Nine particles with softened gravity: the lowest level of each permutation symmetry

Nine particles of equal mass move in the three-dimensional continuum at zero total momentum, with H = Σpᵢ²/2m + Σv(rᵢⱼ) over 36 pairs and v(r) = −erf(0.25r)/r. Units are ħ = m = 1. Functions of their positions are sorted by Young diagrams, from the symmetric [9] to the antisymmetric [1,1,1,1,1,1,1,1,1]. Bound the bottom E of the spectrum for each diagram with at most four rows. Which orderings follow?

Bounds and ranges are rounded outwards (lower ends down, upper ends up). Gaps come from the printed numbers.

Pairs. At zero total momentum H is the sum over pairs of ap² + v with a = 2/9 (Hall–Post), so an even pair is above that operator's lowest even level, and an odd pair above its lowest odd one (0 if there is none). These are at least −0.1892 and −0.1382. On average, even pairs outnumber odd ones by the diagram's content, Σ(column − row).
Stars. H is also half the sum, over each choice of a central particle, of the others moving independently around it in ap² + v with a = 1/8 (Lévy-Leblond). They must fill its levels as if each column of the diagram were one kind of fermion. Let Fₙ be the sum of the lowest n states; labels such as 1p count the levels within a partial wave. A column of length n then contributes [(9 − n)Fₙ + nFₙ₋₁]/2. The lowest states are at or above −0.2096 (1s) and −0.1673 (1p ×3).
diagram | content | even, odd pairs | pairs: E ≥
[9] | 36 | 36, 0 | −6.812
[8,1] | 27 | 31.5, 4.5 | −6.582
[7,2] | 20 | 28, 8 | −6.404
[7,1,1] | 18 | 27, 9 | −6.353
[6,3] | 15 | 25.5, 10.5 | −6.276
[6,2,1] | 12 | 24, 12 | −6.200
[6,1,1,1] | 9 | 22.5, 13.5 | −6.123
[5,4] | 12 | 24, 12 | −6.200
[5,3,1] | 8 | 22, 14 | −6.098
[5,2,2] | 6 | 21, 15 | −6.047
[5,2,1,1] | 4 | 20, 16 | −5.996
[4,4,1] | 6 | 21, 15 | −6.047
[4,3,2] | 3 | 19.5, 16.5 | −5.970
[4,3,1,1] | 1 | 18.5, 17.5 | −5.919
[4,2,2,1] | −1 | 17.5, 18.5 | −5.868
[3,3,3] | 0 | 18, 18 | −5.894
[3,3,2,1] | −3 | 16.5, 19.5 | −5.817
[3,2,2,2] | −6 | 15, 21 | −5.741
Stars beat pairs for none of these; for [3,2,2,2] they give 5 F₄ + 4 F₃ + 4 F₁ ≥ −6.573.

Upper bounds come from one determinant for each column, a product that has exactly that symmetry because the columns fill nested sets of oscillator orbitals, the lowest being exp(−r²/2s), filled in the order x, y, z, xx, xy, xz, yy, …. With Q quanta, their internal kinetic energy is (Q + 12)/2s, and their potential energy is a sum of Talmi integrals Iₖ, the means of v in the densities r²ᵏ exp(−r²/2s). As v is concave in r², any tangent α + λr² lies above it, and that solvable problem bounds E from the same side (envelope theory). The gap to the best lower bound is relative to the size of the lower bound.
diagram | Q | ⟨V⟩ | s | E ≤ | envelope: E ≤ | gap
[9] | 0 | 36I₀ | 4.23 | −6.795 | −6.603 | 0.25%
[8,1] | 1 | (63/2)I₀ + (9/2)I₁ | 4.35 | −6.559 | −6.340 | 0.35%
[7,2] | 2 | (111/4)I₀ + (15/2)I₁ + (3/4)I₂ | 4.47 | −6.329 | −6.083 | 1.2%
[7,1,1] | 2 | 27I₀ + 9I₁ | 4.46 | −6.325 | −6.083 | 0.44%
[6,3] | 3 | (99/4)I₀ + 9I₁ + (9/4)I₂ | 4.6 | −6.105 | −5.831 | 2.7%
[6,2,1] | 3 | (47/2)I₀ + (23/2)I₁ + I₂ | 4.59 | −6.098 | −5.831 | 1.6%
[6,1,1,1] | 3 | (45/2)I₀ + (27/2)I₁ | 4.57 | −6.092 | −5.831 | 0.51%
[5,4] | 4 | (45/2)I₀ + 9I₁ + (9/2)I₂ | 4.74 | −5.888 | −5.585 | 5.0%
[5,3,1] | 4 | (83/4)I₀ + (25/2)I₁ + (11/4)I₂ | 4.72 | −5.877 | −5.585 | 3.6%
[5,2,2] | 4 | 20I₀ + 14I₁ + 2I₂ | 4.71 | −5.873 | −5.585 | 2.9%
[5,2,1,1] | 4 | (77/4)I₀ + (31/2)I₁ + (5/4)I₂ | 4.7 | −5.868 | −5.585 | 2.1%
[4,4,1] | 5 | (75/4)I₀ + 12I₁ + (21/4)I₂ | 4.85 | −5.663 | −5.344 | 6.4%
[4,3,2] | 5 | (35/2)I₀ + (29/2)I₁ + 4I₂ | 4.84 | −5.655 | −5.344 | 5.3%
[4,3,1,1] | 5 | (67/4)I₀ + 16I₁ + (13/4)I₂ | 4.83 | −5.650 | −5.344 | 4.5%
[4,2,2,1] | 5 | 16I₀ + (35/2)I₁ + (5/2)I₂ | 4.82 | −5.646 | −5.344 | 3.8%
[3,3,3] | 6 | 15I₀ + 15I₁ + 6I₂ | 4.97 | −5.439 | −5.109 | 7.7%
[3,3,2,1] | 6 | (55/4)I₀ + (35/2)I₁ + (19/4)I₂ | 4.95 | −5.431 | −5.109 | 6.6%
[3,2,2,2] | 6 | (51/4)I₀ + (39/2)I₁ + (15/4)I₂ | 4.93 | −5.425 | −5.109 | 5.5%

What follows. The bounds order 100 of the 153 pairs of diagrams, through chains of these steps: [9] is below [8,1]; [8,1] is below [7,2] and [7,1,1]; [7,2] and [7,1,1] are below [6,3], [6,2,1], [6,1,1,1] and [5,4]; [6,3] is below [5,3,1], [5,2,2], [5,2,1,1], [4,4,1], [4,3,2], [4,3,1,1] and [3,3,3]; [6,2,1] and [6,1,1,1] are below [5,2,2], [5,2,1,1], [4,4,1], [4,3,2], [4,3,1,1] and [3,3,3]; [5,4], [5,3,1] and [5,2,2] are below [4,2,2,1], [3,3,2,1] and [3,2,2,2]; and more. Among them are [7,1,1] < [6,3], [7,1,1] < [5,4] and [6,1,1,1] < [5,2,2], where neither diagram comes from the other by moving boxes downwards. The step from [9] to [8,1] costs between 0.213 and 0.253.